The fourth gap of the optical superlattice 3 cos 8x + 2 cos 10x

An atom on the infinite line has H = −d²/dx² + V with V = 3 cos 8x + 2 cos 10x, of period π, in recoil units. Bound the gap between bands 4 and 5.

Bounds are rounded outwards (lower ones down, upper ones up). Percentages, and bounds on the gap for this V, come from the printed numbers.

V is even, so by Floquet theory gap n lies between the levels aₙ and bₙ that grow out of cos nx and sin nx. Here they are a₄ and b₄, of period π. Subdividing the period proves V ≥ v = −4.71, against −5 from the amplitudes alone.

a₄ is the third level among 1, cos 2x, cos 4x, …, where
V × 1 = 3 cos 8x + 2 cos 10x
V cos 2x = 1.5 cos 6x + cos 8x + 1.5 cos 10x + cos 12x
V cos 4x = 1.5 cos 4x + cos 6x + 1.5 cos 12x + cos 14x
Twice the mean of f(H − E)g, for f and g up to cos 4x, is the matrix

  [−2E, 0, 0]
  [0, 4 − E, 0]
  [0, 0, 17.5 − E]

At E = 17.51 its pivots in Gaussian elimination (exact in sign) are −35.0, −13.5 and −0.0100. As three are negative, min–max gives a₄ < 17.51. On the omitted waves H − E ≥ q² + v − E, where q ≥ 6 is the wave number. So the Schur complement is at least the matrix minus Σ uuᵀ/(q² + v − E), with u each wave's column of couplings. For the lower bound take E = 17.4:

omitted | u | denominator
cos 6x | (0, 1.5, 1) | 36 − 4.71 − 17.4 = 13.89
cos 8x | (3, 1, 0) | 64 − 4.71 − 17.4 = 41.89
cos 10x | (2, 1.5, 0) | 100 − 4.71 − 17.4 = 77.89
cos 12x | (0, 1, 1.5) | 144 − 4.71 − 17.4 = 121.89
cos 14x | (0, 0, 1) | 196 − 4.71 − 17.4 = 173.89

The entries that change are
(1, 1): −34.8 − 9/41.89 − 4/77.89 ≈ −35.0662
(1, 2): 0 − 3/41.89 − 3/77.89 ≈ −0.1101
(2, 2): −13.4 − 2.25/13.89 − 1/41.89 − 2.25/77.89 − 1/121.89 ≈ −13.6230
(2, 3): 0 − 1.5/13.89 − 1.5/121.89 ≈ −0.1203
(3, 3): 0.1 − 1/13.89 − 2.25/121.89 − 1/173.89 ≈ 0.0038

The pivots become −35.1, −13.6 and 0.00486. As only two are negative, a₄ ≥ 17.4.

b₄ is the second level among sin 2x, sin 4x, sin 6x, …, where
V sin 2x = −1.5 sin 6x − sin 8x + 1.5 sin 10x + sin 12x
V sin 4x = −1.5 sin 4x − sin 6x + 1.5 sin 12x + sin 14x
V sin 6x = −1.5 sin 2x − sin 4x + 1.5 sin 14x + sin 16x
Up to sin 6x the matrix is

  [4 − E, 0, −1.5]
  [0, 14.5 − E, −1]
  [−1.5, −1, 36 − E]

At E = 14.46 its pivots are −10.5, 0.0400 and −3.24. As two are negative, b₄ < 14.46. For the lower bound take E = 14.42:

omitted | u | denominator
sin 8x | (−1, 0, 0) | 64 − 4.71 − 14.42 = 44.87
sin 10x | (1.5, 0, 0) | 100 − 4.71 − 14.42 = 80.87
sin 12x | (1, 1.5, 0) | 144 − 4.71 − 14.42 = 124.87
sin 14x | (0, 1, 1.5) | 196 − 4.71 − 14.42 = 176.87
sin 16x | (0, 0, 1) | 256 − 4.71 − 14.42 = 236.87

The entries that change are
(1, 1): −10.42 − 1/44.87 − 2.25/80.87 − 1/124.87 ≈ −10.47812
(1, 2): 0 − 1.5/124.87 ≈ −0.01201
(2, 2): 0.08 − 2.25/124.87 − 1/176.87 ≈ 0.05633
(2, 3): −1 − 1.5/176.87 ≈ −1.00848
(3, 3): 21.58 − 2.25/176.87 − 1/236.87 ≈ 21.56306

The pivots become −10.5, 0.0563 and 3.79. As only one is negative, b₄ ≥ 14.42.

So 2.94 ≤ a₄ − b₄ ≤ 3.09. With other numbers of waves in each sector:

waves | b₄ | a₄ | uncertainty/gap | time
3 | [14.429, 14.455] | [17.404, 17.501] | 4.1% | 2 ms
4 | [14.429, 14.455] | [17.423, 17.447] | 1.7% | 3 ms
5 | [14.429, 14.455] | [17.423, 17.447] | 1.7% | 3 ms
6 | [14.4304, 14.4369] | [17.423, 17.447] | 1.0% | 3 ms
7 | [14.430589, 14.430600] | [17.4241, 17.4291] | 0.17% | 3 ms
8 | [14.4305894, 14.4305912] | [17.424263, 17.424278] | 0.00056% | 2 ms

The gap therefore lies in [2.9936718, 2.9936886].

Perturbatively, a₄ − b₄ is about twice the amplitude for scattering from wave number −4 to 4. Keeping only forward steps:
−4 → 4: 1.5
Twice that is about 3.00, which is 1.00 times the true value.

Changing one amplitude:

amplitude of cos 10x | a₄ − b₄
−2 | [2.99, 3.00]
0 | [2.99, 3.00]
1 | [2.99, 3.00]
2 | [2.99, 3.00]
4 | [2.97, 2.98]
6 | [2.94, 2.95]